Stretching zero-point energy of fluoroacetaldehyde

Consider the 6 bonds of fluoroacetaldehyde (SMILES O=CCF), with the dihedral F–C–C–O near 180°, leaving out all other motion: 1 is C–F (1.373 Å, a = 2 Å⁻¹); 2 is C–C (1.519 Å, a = 1.91 Å⁻¹); 3 is C–O (1.202 Å, a = 2.21 Å⁻¹); 4 and 5 are C–H (1.106 Å, a = 1.95 Å⁻¹); 6 is C–H (1.123 Å, a = 1.98 Å⁻¹). With Δrᵢ a bond's extension and aᵢ its Morse parameter, let xᵢ = aᵢΔrᵢ ∈ ℝ, pᵢ = −i∂/∂xᵢ and yᵢ = 1 − exp(−xᵢ). Wilson's kinetic matrix and B3LYP/def2-SVP force constants, rounded and without couplings under 0.4%, give symmetric matrices g and f. In cm⁻¹, H = p·gp + y·fy, with

p·gp = 9.17p₁² + 10.2p₂² + 12p₃² + 68.9(p₄² + p₅²) + 71.1p₆² − 3.7p₁p₂ − 3.8(p₁p₄ + p₁p₅) − 6.5p₂p₃ − 3.4(p₂p₄ + p₂p₅) − 4.3p₂p₆ − 6.7p₃p₆ − 3.3p₄p₅,
y·fy = 38500y₁² + 28800y₂² + 73500y₃² + 34100(y₄² + y₅²) + 29700y₆² + 4000y₁y₂ + 980y₁y₃ + 2800(y₁y₄ + y₁y₅) + 870y₁y₆ + 8700y₂y₃ + 820(y₂y₄ + y₂y₅) + 1000y₂y₆ + 6500y₃y₆ + 530y₄y₅.

Bound its lowest eigenvalue E. All claims are about this model, not about experiment.

Bounds, including any figure marked "at least", are rounded outwards (lower ones down, upper ones up); within lower bounds, ε and d·η/2 are rounded up, and the bonds' energies down. The percentages below come from the printed numbers.

Uncoupled, each bond would be a Morse oscillator with energy √(gᵢᵢfᵢᵢ) − gᵢᵢ/4, in all 591.883 + 539.446 + 936.149 + 2·1515.580 + 1435.384 = 6534.022. Since |2gᵢⱼpᵢpⱼ| ≤ ε(gᵢᵢpᵢ² + gⱼⱼpⱼ²) for ε = |gᵢⱼ|/√(gᵢᵢgⱼⱼ), and likewise for f, paying for the cross terms leaves the shares (0.656, 0.304, 0.591, 0.835, 0.835, 0.805) of the gᵢᵢ and (0.838, 0.798, 0.825, 0.939, 0.939, 0.899) of the fᵢᵢ. So E ≥ 439.03 + 266.17 + 654 + 2·1342.87 + 1221.89 = 5266.83, and with one quantum in bond 2 the next level is at least 5794.54.

Completing a square with any vector field F(x) gives p·gp ≥ div F − F·g⁻¹F. Take F = N(y − η) for a matrix N with diagonal d, so that div F = Σdᵢ(1 − yᵢ), and put η = f⁻¹d/2. What remains is a quadratic form, and

E ≥ tr N − d·η/2 whenever f − Nᵀg⁻¹N ⪰ 0.

For N = diag(495.8, 330.9, 779.1, 1451.7, 1451.7, 1366.1) that matrix has the pivots 10100, 15800, 14900, 2460, 1550, 3.17, and E ≥ 5875.3 − 48.97. The choice N = √(gf) makes the matrix vanish. Its trace is half the sum of the harmonic frequencies 971.9, 1206.9, 1866.7, 2899.9, 3036.3, 3090.0, which before their rounding is at least 6535.81. It has d = (585.36, 515.65, 923.23, 1531.46, 1531.46, 1448.66) and η = (0.00532, 0.00682, 0.00479, 0.0220, 0.0220, 0.0237), whose unrounded values give d·η/2 ≤ 56.35.

From above, take the product of exp(−bᵢ(1 − mᵢ)xᵢ + bᵢyᵢ), with b = (64.8, 53.14, 78.26, 22.25, 22.25, 20.44) and means ⟨y⟩ = m = (0.00541, 0.00726, 0.00487, 0.022, 0.022, 0.0237). Its energy is 3240.54 (kinetic) + 3239.94 (variances) + 56.79 (m·fm). Ritz's method multiplies it by polynomials in y. Each distance below is to the best opposite bound, 6479.46 or 6479.69, relative to the anharmonic correction 56.35.

method | bound | distance | time
N diagonal | ≥ 5826.33 | 1160% | 30 ms
N on bonds that meet (24 entries) | ≥ 6470.7 | 16% | 60 ms
N full (36 entries) | ≥ 6479.46 | 0.41% | 20 ms
degree 0 (1 function) | ≤ 6537.3 | 103% | 40 ms
degree 2 (28 functions) | ≤ 6482.3 | 5.0% | 40 ms
degree 4 (210 functions) | ≤ 6479.81 | 0.62% | 60 ms
degree 6 (924 functions) | ≤ 6479.70 | 0.43% | 90 ms
degree 8 (3003 functions) | ≤ 6479.69 | 0.41% | 100 ms

Temple's inequality cannot start, since 5794.54 is 685 below the trial energy. So 6479.46 ≤ E ≤ 6479.69 for fluoroacetaldehyde, and the uncoupled value is too high by at least 54.

Forcing some entries of N to zero, and maximizing its trace again, shows what the 5 kinds of pair with the largest |NᵢⱼNⱼᵢ| are worth; the loss is the fall in the lower bound. Couplings are relative to the geometric mean of the diagonal, and the correlation of the y's is the Ritz state's.

pairs | bonds | in g | in f | correlation | loss
(2,3) | C–C, C–O | −0.294 | 0.095 | −0.191 | 150
(1,2) | C–F, C–C | −0.191 | 0.060 | −0.129 | 75
(2,6) | C–C, C–H | −0.080 | 0.017 | −0.041 | 56
(2,4) (2,5) | C–C, C–H | −0.064 | 0.013 | −0.033 | 55
(3,6) | C–O, C–H | −0.115 | 0.070 | −0.089 | 48

For other masses, recalculate the full N, and the Ritz value at degree 8 with b and m adapted to the new g. A deuteron on bond 4 makes g₄₄ = 37.12 and 6077.13 ≤ E ≤ 6077.36. A deuteron on bond 6 makes g₆₆ = 38.34 and 6096.11 ≤ E ≤ 6096.35. In this model deuterium therefore prefers bond 4 (C–H), by at least 18 cm⁻¹.

Gaps and ratios use the printed bounds unless stated. Intermediate decimals and uncertified values are each rounded from full precision. The final lower bound is that of the full N, kept to eight decimals.